A moment hierarchy for spins 3/2 on a disdyakis dodecahedron

All 26 sites have spin s = 3/2. H = Σ J Sᵢ·Sⱼ over 72 bonds:
J = 1 on the path 1–2–…–26, 1–4, 1–6, 1–8, 2–4, 2–8, 2–9, 2–18, 3–17, 3–18, 4–6, 4–15, 4–16, 4–17, 5–14, 5–15, 6–8, 6–14, 7–12, 7–14, 8–10, 8–11, 8–12, 9–18, 10–18, 10–21, 10–22, 11–22, 12–14, 12–22, 13–22, 13–25, 14–25, 14–26, 15–24, 15–26, 16–24, 17–19, 17–24, 18–20, 18–21, 19–24, 20–22, 20–23, 20–24, 22–25, 23–25, 24–26
It has 4.5×10¹⁵ states and 48 site symmetries. Enclose its ground-state energy E₀.

Bounds are rounded outwards (lower ones down, upper ones up). Gaps and percentages come from the printed bounds.

Luttinger–Tisza. As a matrix, J + diag(μ) ⪰ 0 for μ = 2 on {1,3,5,7,9,11,13,16,19,21,23,26}, 3 on {2,6,10,12,15,17,20,25} and 4 on {4,8,14,18,22,24}. Then H + ½Σ μSᵢ² is a sum of squares, and E₀ ≥ −½Σ μ s(s+1) = −½(12×2×3.75 + 8×3×3.75 + 6×4×3.75) ≥ −135.000. With s² instead, unentangled states have ⟨H⟩ ≥ −81.000.

Or split H into solvable pieces and their symmetry images, and add up the minima. S(A) sums the spins on the sites A:
  0.25 S(1,2,4)² ≥ 0.25×(1/2)×(3/2) = 0.1875 [48 images]
Pairs in several pieces get their full J: 2×0.5 = 1 on 1–2, 1–4, 2–4 (and pairs equivalent by symmetry). Subtract the squares' s(s+1) terms, 36×3.75 = 135. So E₀ ≥ 48×0.1875 − 135 = −126. Luttinger–Tisza's optimum would make 0.25 S(1,2,4)² ≈ 0.00, below its minimum.

Matrix-product states of spin 7 keeping 10, 30, 100 and 300 multiplets (110 s) certify E₀ ≤ −86.267, −90.849, −92.983 and −93.706. From below, minimize ⟨H⟩ over moments that obey ⟨O†O⟩ ≥ 0 for O in a growing span of operators, and two commutator conditions that any ground state meets. Quadratics are Sᵢ·Sⱼ, Sᵢ×Sⱼ and the symmetric traceless tensors SᵢᵃSⱼᵇ (also with i = j). Gaps are relative to the best trial energy, −93.706:
  the identity and the 26 spins, which is Luttinger–Tisza with the best μ (17 moments, <0.1 s): E₀ ≥ −135.000, gap 44%
  + quadratics on the 72 bonds (262 moments, 0.2 s): E₀ ≥ −100.630, gap 7.4%
  + quadratics on 216 pairs within distance 2 (1159 moments, 3 s): E₀ ≥ −96.570, gap 3.1%
  + quadratics on all 325 pairs (1333 moments, 10 s): E₀ ≥ −96.208, gap 2.7%
  + ⟨[H, Sᵢ·Sⱼ×Sₖ]⟩ = 0 (1333 moments, 8 s): E₀ ≥ −96.175, gap 2.6%
  + ⟨[O†, [H, O]]⟩ ≥ 0 (1333 moments, 25 s): E₀ ≥ −95.960, gap 2.4%
So −3.6908 ≤ E₀/26 ≤ −3.6040. Entanglement gains at least −81 + 93.706 = 12.706, and the enclosure's width, 2.254, is 18% of that.

The quadratics gain 38.792 in reaching −96.208. That bound falls to −100.759 (12% of the gain lost) without Sᵢ·Sⱼ, falls to −121.471 (65% of the gain lost) without Sᵢ×Sⱼ and barely changes without the tensors.

Uncertified mean ⟨Sᵢ·Sⱼ⟩ in the last relaxation (trial state in brackets), for 210 of the 325 pairs:
  distance 1: −1.58 (−1.50) on 24 pairs like 1–2, −1.30 (−1.28) on 24 pairs like 1–4, −1.12 (−1.12) on 24 pairs like 2–4
  distance 2: 2.06 (2.08) on 24 pairs like 1–3, −0.99 (−1.04) on 48 pairs like 1–10, 1.93 (1.98) on 12 pairs like 1–11, −0.90 (−0.97) on 24 pairs like 1–14
  distance 3: 1.84 (1.91) on 24 pairs like 1–13
  distance 4: 1.83 (1.88) on 6 pairs like 1–23
The pieces' gap of 34% arises as the trial state's unrounded correlations give 0.25 S(1,2,4)² ≈ 0.86 against 0.1875.

With ⟨H⟩ at most the trial energy, quadratics and commutators certify that in any ground state ⟨Sᵢ·Sⱼ⟩, averaged over the 24 pairs like 2–4, is in [−1.73, −0.34], out of [−3.75, 2.25]. Likewise 16 ≤ S(S+1) ≤ 115.4, so the total spin is between 4 and 10.